A particle in a polyiamond of 16 triangles

·· ·· ▲A ▼B ▲C ▼D ··
▼E ▲F ▼G ▲H ▼I ▲J ▼K
▲L ▼M ·· ▼N ▲O ▼P ··

These equilateral triangles of side 1 are joined along their common edges. Bound the lowest eigenvalue λ₁ of the continuum −∇² with hard walls. Is the uncorrected Crouzeix–Raviart level a lower bound?

Bounds are rounded outwards (lower ones down, upper ones up), and the tabulated levels μ are rounded down. Gaps and percentages come from the printed numbers.

The area is 4√3, so Faber–Krahn gives λ₁ ≥ 2.622. Along the three lattice directions, chord lengths ℓ are at most (4, 3, 3) in G, H and I; (4, 3, 2) in F and J; (3, 3, 2) in A, B, C and N. Each chord costs at least π²/ℓ², |∇ψ|² is 2/3 of the three squared derivatives' sum, and no triangle, listed or not, has a smaller Σ1/ℓ² than the first, so λ₁ ≥ (2π²/3)(1/16 + 1/9 + 1/9) ≥ 1.873.

Crouzeix–Raviart functions are linear on each triangle and match only at edge midpoints. Their lowest level μ obeys μu = 16u − 4s, where s sums u over the other edges of an edge's two triangles. By Collatz–Wielandt, the largest s/u for any positive u on the 17 inner edges bounds μ from below:

edge | u | s | s/u ≤
AB | 30 | 52 + 44 = 96 | 3.200
AG | 52 | 30 + 58 + 80 = 168 | 3.231
BC | 44 | 30 + 37 + 76 = 143 | 3.250
CD | 37 | 44 + 76 = 120 | 3.244
CI | 76 | 44 + 37 + 90 + 75 = 246 | 3.237
EF | 27 | 58 + 29 = 87 | 3.223
FG | 58 | 52 + 27 + 29 + 80 = 188 | 3.242
FM | 29 | 27 + 58 + 9 = 94 | 3.242
GH | 80 | 52 + 58 + 90 + 60 = 260 | 3.250
HI | 90 | 76 + 80 + 60 + 75 = 291 | 3.234
HN | 60 | 80 + 90 + 25 = 195 | 3.250
IJ | 75 | 76 + 90 + 36 + 41 = 243 | 3.240
JK | 36 | 75 + 41 = 116 | 3.223
JP | 41 | 75 + 36 + 21 = 132 | 3.220
LM | 9 | 29 | 3.223
NO | 25 | 60 + 21 = 81 | 3.240
OP | 21 | 41 + 25 = 66 | 3.143

So μ ≥ 16 − 4×13/4 = 3, from BC, GH and HN. Liu's bound 1/λ₁ ≤ 1/μ + (0.1893h)² allows for what such functions miss on triangles of side h. With h = 1 it gives λ₁ ≥ 2.708. From above, take a continuous piecewise linear ψ with these values on the lattice with h = 1/2, where dots lie on the wall:

             ·   ·   ·   ·   ·
           ·   8  10   5   ·
 ·   ·   ·  10  16  14   ·   ·   ·
   ·   2   6  14  19  14   5   ·
     ·   2   ·  12  15   9   ·
   ·   0   ·   ·   8   7   ·
 ·   ·   ·       ·   ·   ·

With Σψ² = 2126 and Σψψ′ = 4813 over neighbouring pairs, λ₁ ≤ 32(6378 − 4813)/(6378 + 4813) ≤ 4.476. On finer meshes, the same two methods give:

h | edges | μ | lower | upper | gap/upper | time
1/2 | 82 | 3.555 | 3.445 | 4.466 | 23% | 10 ms
1/4 | 356 | 3.762 | 3.730 | 4.093 | 8.9% | 20 ms
1/8 | 1480 | 3.8453 | 3.837 | 3.973 | 3.4% | 40 ms
1/16 | 6032 | 3.87933 | 3.8772 | 3.9308 | 1.4% | 0.3 s (also bounding λ₂ to λ₅)

Given λ₂ ≥ 7.94 from the last mesh, Lehmann–Goerisch with 1769 quartic functions narrows this to 3.90359 ≤ λ₁ ≤ 3.90383.

At h = 1, μ ≈ 3.050. With λ₁ ≈ 3.9037, and from h = 1 to 1/16, μ/λ₁ − 1 is −22%, −8.9%, −3.6%, −1.5% and −0.62%. So μ isn't seen to exceed λ₁ on these meshes, though only Liu's term guarantees a bound. That term accounts for 24% of the slack at h = 1/2 and 8.0% at 1/16.